Glauber dynamics of the Ising ferromagnet on the two-leg ladder

Every site of the two-leg ladder (each site has 2 leg bonds and 1 rung bond) has a spin + or −. A configuration's weight has a factor 3/2 per bond with equal spins. At rate 1 each site is redrawn given the rest. Bound the generator's least nonzero decay rate Δ, for all large periodic systems whose length is a multiple of 6 cells.

All bounds and ranges are rounded outwards (lower limits down, upper ones up). The percentage width comes from the printed bounds.

Dobrushin's bound. A one-site difference between two coupled copies heals at rate 1. It spreads to a neighbour no faster than its influence, the total variation by which it changes that neighbour's law. So Δ ≥ 1 − Σ influence. Throughout, outside neighbours are treated as independent, even if shared or adjacent, which only adds cases. A site's law, as one neighbour (the partner) changes, with one row for each value of its odds:
other neighbours | odds +:− without the partner | P(+) if the partner is +, − | influence
leg bond:
leg +, rung + | 9:4 | 27/35, 3/5 | 6/35
leg +, rung − | 1:1 | 3/5, 2/5 | 1/5
leg −, rung − | 4:9 | 2/5, 8/35 | 6/35
rung bond:
leg ++ | 9:4 | 27/35, 3/5 | 6/35
leg +− | 1:1 | 3/5, 2/5 | 1/5
leg −− | 4:9 | 2/5, 8/35 | 6/35
Here 1 − (2·1/5 + 1·1/5) gives Δ ≥ 2/5.

Pairs. Minus the generator is a sum H of projectors hₓ = 1 − (conditional average over site x), which commute unless adjacent, so H² ≥ H + Σ{h,h′} over bonds. Also {h,h′} ≥ −c(h + h′), with c the two sites' maximal correlation given the rest. The largest distinct values:
bond | their odds without each other | joint weights | c²
leg | 1:1, 1:1 | [[3,2], [2,3]] | 5²/(5·5·5·5) = 1/25
rung | 1:1, 1:1 | [[3,2], [2,3]] | 5²/(5·5·5·5) = 1/25
So the largest c on each bond equals the largest influence, and this gains nothing on Dobrushin.

The coefficient of h may depend on the other sites, which h leaves alone. An exact check shows {h,h′} + ah + a′h′ ≥ 0 with these a, listed by the site's odds without its partner, for partner +, −:
leg bond: 9:4 → 0.19, 0.17; 1:1 → 0.21, 0.21; 4:9 → 0.17, 0.19
rung bond: 9:4 → 0.19, 0.17; 1:1 → 0.21, 0.21; 4:9 → 0.17, 0.19
Over its bonds, a site's a add up to 2·0.19 + 0.19 = 0.57 amid leg ++, rung +; 0.17 + 0.21 + 0.21 = 0.59 amid leg +−, rung +; 2·0.21 + 0.17 = 0.59 amid leg ++, rung −; 0.21 + 0.17 + 0.21 = 0.59 amid leg +−, rung −; 2·0.21 + 0.17 = 0.59 amid leg −−, rung +; 2·0.19 + 0.19 = 0.57 amid leg −−, rung −. The largest possible sum is 0.59, so Δ ≥ 0.41.

Clusters. A semidefinite program shares the products in H² among the bonds and the connected sets of k sites, so that each set's Σb{h,h′} + Σah is ≥ 0 for every boundary. Then Δ ≥ 1 − Σa, summed over the sets that contain a site.
k | shapes | boundary cases | Δ ≥ (each a constant) | Δ ≥ (each a depends on the neighbours) | unknowns in the latter | seconds
2 | 2 | 12 | 0.399 | 0.435 | 12 | 0.02
3 | 2 | 42 | 0.422 | 0.4407 | 49 | 0.07
4 | 5 | 115 | 0.4374 | 0.4432 | 115 | 1
5 | 6 | 318 | 0.4403 | 0.4441 | 248 | 15
Without the positive products of non-neighbours, k = 5 gives 0.4427.

Upper bound. Δ ≤ ⟨H²⟩/⟨H⟩ for any test function. Take Σεₓuₓ, with u = 1, −1 on +, − and ε of one sign. With dₓ = hₓuₓ, the ratio is 1 + 2Σ_bonds Re(ε*ε′)⟨dd′⟩/Σ_sites |ε|²⟨d²⟩. Each average lies between its extremes over all boundary conditions of a surrounding patch:
patch | ⟨d²⟩ | ⟨dd′⟩ leg | ⟨dd′⟩ rung | Δ ≤
6 sites (0.01 s) | 0.876 to 0.888 | −0.167 to −0.16 | −0.166 to −0.161 | 0.459
10 sites (0.02 s) | 0.8825 to 0.8832 | −0.1631 to −0.1628 | −0.1637 to −0.1634 | 0.4464
14 sites (0.03 s) | 0.88287 to 0.88291 | −0.16297 to −0.16294 | −0.16353 to −0.16351 | 0.4458
20 sites (0.6 s) | 0.882891 to 0.882893 | −0.162957 to −0.162956 | −0.163519 to −0.163518 | 0.4457
Per cell, the last is 1 + (−4·0.162956 − 2·0.163518)/(2·0.882893). So 0.4441 ≤ Δ ≤ 0.4457, a width of 0.36% of the upper bound.